Forces and potentials from energy bounds for ¹A₁ and ³T₂ in two electrons on charges 1, 1/2, 1/2, 1/2 and 1/2 (centred tetrahedron, R = 3 bohr)

Two electrons move in the continuum around fixed point charges: X(2), X(3), X(4) and X(5) form a regular tetrahedron, at a distance R from X(1) at its centre, where R = 3. In atomic units Ĥ = h₁ + h₂ + 1/r₁₂, with h = −∇²/2 − 1/r_X(1) − (1/2)/r_X(2) − (1/2)/r_X(3) − (1/2)/r_X(4) − (1/2)/r_X(5). Energies omit the Coulomb energy among the centres, 4·(1/2)/3 + 6·(1/4)/4.899 ≈ 0.973. The point group is Td, with X(1) at (0, 0, 0) and X(2) at (1.73, 1.73, 1.73) and the others placed by symmetry. In each of the sectors ¹A₁ (totally symmetric) and ³T₂ (transforming like z), the levels are E₀ ≤ E₁ ≤ …, with each multiplet counted once. What does an enclosure of E₀ prove about the exact state?

Bounds are rounded outwards (lower ones and ρ down, upper ones up), and the factor 2λ + 2c − s is rounded up. Relative widths come from the printed numbers.

Certified lower bounds on the levels of h include −1.1653 (1a₁), −0.7054 (1t₂), −0.6179 (2a₁), −0.4596 (2t₂), −0.3616 (3t₂) and −0.3363 (3a₁). Their sums bound the levels of Ĥ, as the repulsion is positive. Bazley's projection, 1/r₁₂ ≥ (Q r₁₂ Q)⁻¹ with Q spanned by the pairs of 40 orbitals, restores part of it:

sector | some low configurations without repulsion | Bazley's E₀ ≥ | Bazley's E₁ ≥
¹A₁ | (1a₁)² −2.3306, 1a₁ 2a₁ −1.7832, 1a₁ 3a₁ −1.5016 | −1.8273 | −1.4516
³T₂ | 1a₁ 1t₂ −1.8707, 1a₁ 2t₂ −1.6249, 1a₁ 3t₂ −1.5269 | −1.5787 | −1.3923

A normalized ψ of K correlated Gaussians has λ = ⟨Ĥ⟩ and r = (Ĥ − λ)ψ. Even with half its kinetic energy, h is certified to stay above −1.79. So with T the electrons' kinetic energy and any s > 0, Ĥ + c ≥ (T + s)/2 for c = 3.58 + s/2. Given ρ ≤ E₁ and μ ≥ ⟨r|(Ĥ + c)⁻¹|r⟩, the weighted Temple inequality bounds λ − E₀ by ε = μ(ρ + c)/(ρ − λ). Where Bazley's bound on E₀ is closer, ε is the distance to that. The part χ of ψ orthogonal to the exact state lies above ρ and has ⟨χ|Ĥ − E₀|χ⟩ ≤ ε, so ‖χ‖² ≤ b = ε/(ρ − λ) and ⟨χ|T|χ⟩ ≤ τ = 2ε + (2λ + 2c − s)b. By hydrogen's inequality ⟨χ|1/r|χ⟩ ≤ ‖χ‖‖∇χ‖, its 1/r₁₂ is at most √(bτ), and its Σ1/r over both electrons twice that. For an operator A ≥ 0, √⟨A⟩ obeys the triangle inequality, so the exact mean lies between the two values (√⟨ψ|A|ψ⟩ ± √⟨χ|A|χ⟩)², once the larger is divided by 1 − b. Each step is rounded outwards, with μ covering the rounding of λ, and each ± has one more unit in its last digit for the rounding of the root before it. Each Σ1/r is averaged over equivalent centres.

¹A₁ has ρ = −1.452, s = 1 and c = 4.08. Some smaller bases give:

K | λ | μ | ε | b | τ | √(T in ψ) ± √τ | exact T
8 | −1.8114 | 0.00492 | 0.0159 | 0.0443 | 0.189 | 0.814 ± 0.436 | [0.1, 1.7]
16 | −1.81332 | 0.000767 | 0.00558 | 0.0155 | 0.0661 | 0.816 ± 0.259 | [0.31, 1.18]
32 | −1.813617 | 9.03×10⁻⁵ | 0.000657 | 0.00182 | 0.00776 | 0.8164 ± 0.0882 | [0.53, 0.82]

At K = 64 (57 s), λ = −1.8136515 and μ = 6.62×10⁻⁶. Rounding up, ε = 0.0000482, b = 0.0000482/0.3616515 = 0.000134, τ = 2·0.0000482 + 3.54·0.000134 = 0.000571 and √(bτ) = 0.000277.

A | mean in ψ | its root ± √(bound in χ) | exact mean | relative width
T | 0.66662 | 0.8165 ± 0.0240 | [0.628, 0.707] | 12%
1/r₁₂ | 0.41600 | 0.6450 ± 0.0168 | [0.394, 0.439] | 11%
Σ1/r_X(1) | 1.56229 | 1.2499 ± 0.0237 | [1.50, 1.63] | 8.3%
Σ1/r_X(2) | 0.66699 | 0.8167 ± 0.0237 | [0.628, 0.707] | 12%

³T₂ has ρ = −1.393, s = 1 and c = 4.08. Some smaller bases give:

K | λ | μ | ε | b | τ | √(T in ψ) ± √τ | exact T
16 | −1.5755 | 0.00129 | 0.0032 | 0.0176 | 0.0770 | 0.849 ± 0.279 | [0.32, 1.30]
32 | −1.57606 | 0.000186 | 0.00264 | 0.0145 | 0.0635 | 0.849 ± 0.253 | [0.35, 1.24]
64 | −1.576130 | 2.67×10⁻⁵ | 0.000392 | 0.00215 | 0.00941 | 0.8491 ± 0.0972 | [0.56, 0.90]

At K = 128 (87 s), λ = −1.5761401 and μ = 4.02×10⁻⁶. Rounding up, ε = 0.0000590, b = 0.0000590/0.1831401 = 0.000323, τ = 2·0.0000590 + 4.01·0.000323 = 0.00142 and √(bτ) = 0.000678.

A | mean in ψ | its root ± √(bound in χ) | exact mean | relative width
T | 0.72099 | 0.8491 ± 0.0378 | [0.65, 0.79] | 19%
1/r₁₂ | 0.26996 | 0.5196 ± 0.0262 | [0.243, 0.298] | 20%
Σ1/r_X(1) | 1.26797 | 1.1260 ± 0.0370 | [1.18, 1.36] | 14%
Σ1/r_X(2) | 0.64956 | 0.8060 ± 0.0370 | [0.59, 0.72] | 20%

The total energy E is E₀ ∈ [λ − ε, λ] plus the centres' own [0.9728, 0.9729]. The virial theorem gives the force on a uniform stretch, −R dE/dR = E + ⟨T⟩:

state | E | E + ⟨T⟩ | dE/dR | the frame tends to
¹A₁ | [−0.8409, −0.8407] | [−0.2129, −0.1337] | [0.044, 0.071] | shrink
³T₂ | [−0.6034, −0.6032] | [0.0466, 0.1868] | [−0.063, −0.015] | expand

The exact means are ordered (with overlapping ones in braces) as follows.
T: {¹A₁, ³T₂}
1/r₁₂: ³T₂ < ¹A₁
Σ1/r_X(1): ³T₂ < ¹A₁
Σ1/r_X(2): {³T₂, ¹A₁}